Is there a bond in the 8iσg state of He₂³⁺?

An electron in ℝ³ has H = −½Δ − 2/r_A − 2/r_B in atomic units, with A and B fixed R apart. In ξ = (r_A+r_B)/R and η = (r_B−r_A)/R, the level that becomes 8i in the united atom, 8iσg, has axial angular momentum m = 0, one node in ξ and 6 nodes in η. With its energy E(R), does W = E + 4/R have a well, or dip under its limit at infinite R?

Bounds are rounded outwards (lower ones down, upper ones up), with distances after "good to" rounded up. The percentage and the limit on t come from the printed numbers, and are rounded down.

At large R, 8iσg becomes the symmetric pair of n = 5 parabolic states with n₁ = 1, n₂ = 3, at −2/25. There W ≈ −2/25 + 2/R − 15/R² (uncertified), which repels at long range through the charges 2 and 1 of the fragments.

With E = −2p²/R², 2r_Ar_B(H−E) is the sum of X = −∂(ξ²−1)∂ + p²(ξ²−1) − 4Rξ on ξ > 1 and Y = −∂(1−η²)∂ + p²(1−η²) on |η| < 1. X's second eigenvalue α and Y's seventh β grow with p and cancel at the level, so 8iσg lies above a trial energy exactly when α + β > 0 there. On Laguerre and Legendre series, X and Y are diagonal plus a sum of squares. Dropping the squares beyond a cut gives exact floors under α and β, and zeroing the coefficients beyond it gives ceilings. At R = 43, cuts at N Laguerre and L Legendre terms of the right parity give:
N | L | W ≥ | W ≤ | above −2/25?
3 | 5 | −0.0915 | −0.0413 | undecided
3 | 6 | −0.0523 | −0.0447 | yes
4 | 7 | −0.0466 | −0.0458 | yes
4 | 8 | −0.0460 | −0.0459 | yes

By the virial theorem the product RE falls as R grows, with slope −⟨−½Δ⟩. So a floor under E at R keeps W ≥ −2/25 inwards as far as (RE + 4)/(−2/25). From R = 200:
E(200) ≥ −0.0904, so RW ≥ 200×(−0.0904) + 4 = −14.08, good to 176.
E(176) ≥ −0.0919, so RW ≥ 176×(−0.0919) + 4 = −12.1744, good to 153.
E(153) ≥ −0.0938, so RW ≥ 153×(−0.0938) + 4 = −10.3514, good to 130.
E(130) ≥ −0.0963, so RW ≥ 130×(−0.0963) + 4 = −8.519, good to 107.
E(107) ≥ −0.101, so RW ≥ 107×(−0.101) + 4 = −6.807, good to 86.
E(86) ≥ −0.106, so RW ≥ 86×(−0.106) + 4 = −5.116, good to 64.
E(64) ≥ −0.116, so RW ≥ 64×(−0.116) + 4 = −3.424, good to 43.
E(43) ≥ −0.139, so RW ≥ 43×(−0.139) + 4 = −1.977, good to 25.
E(25) ≥ −0.179, so RW ≥ 25×(−0.179) + 4 = −0.475, good to 6.
E(6) ≥ −0.13, so RW ≥ 6×(−0.13) + 4 = 3.22, which isn't negative.
These 10 steps (30 ms) prove W ≥ −2/25 for all R ≤ 200. They exclude neither a well above −2/25 nor one beyond 200. The 2/R alone would allow steps of 2/(2/25) ≈ 25; the first is 24, and the shortest but the last 18.

At R = 43, E ≤ −0.13894 lies at least 0.0589 under −2/25, which is at least 63.3% of the repulsion 4/43. Multiplying both charges by t and dividing R by t multiplies E by t² and the repulsion by t³, so 8iσg would dip under its limit for t < 0.633.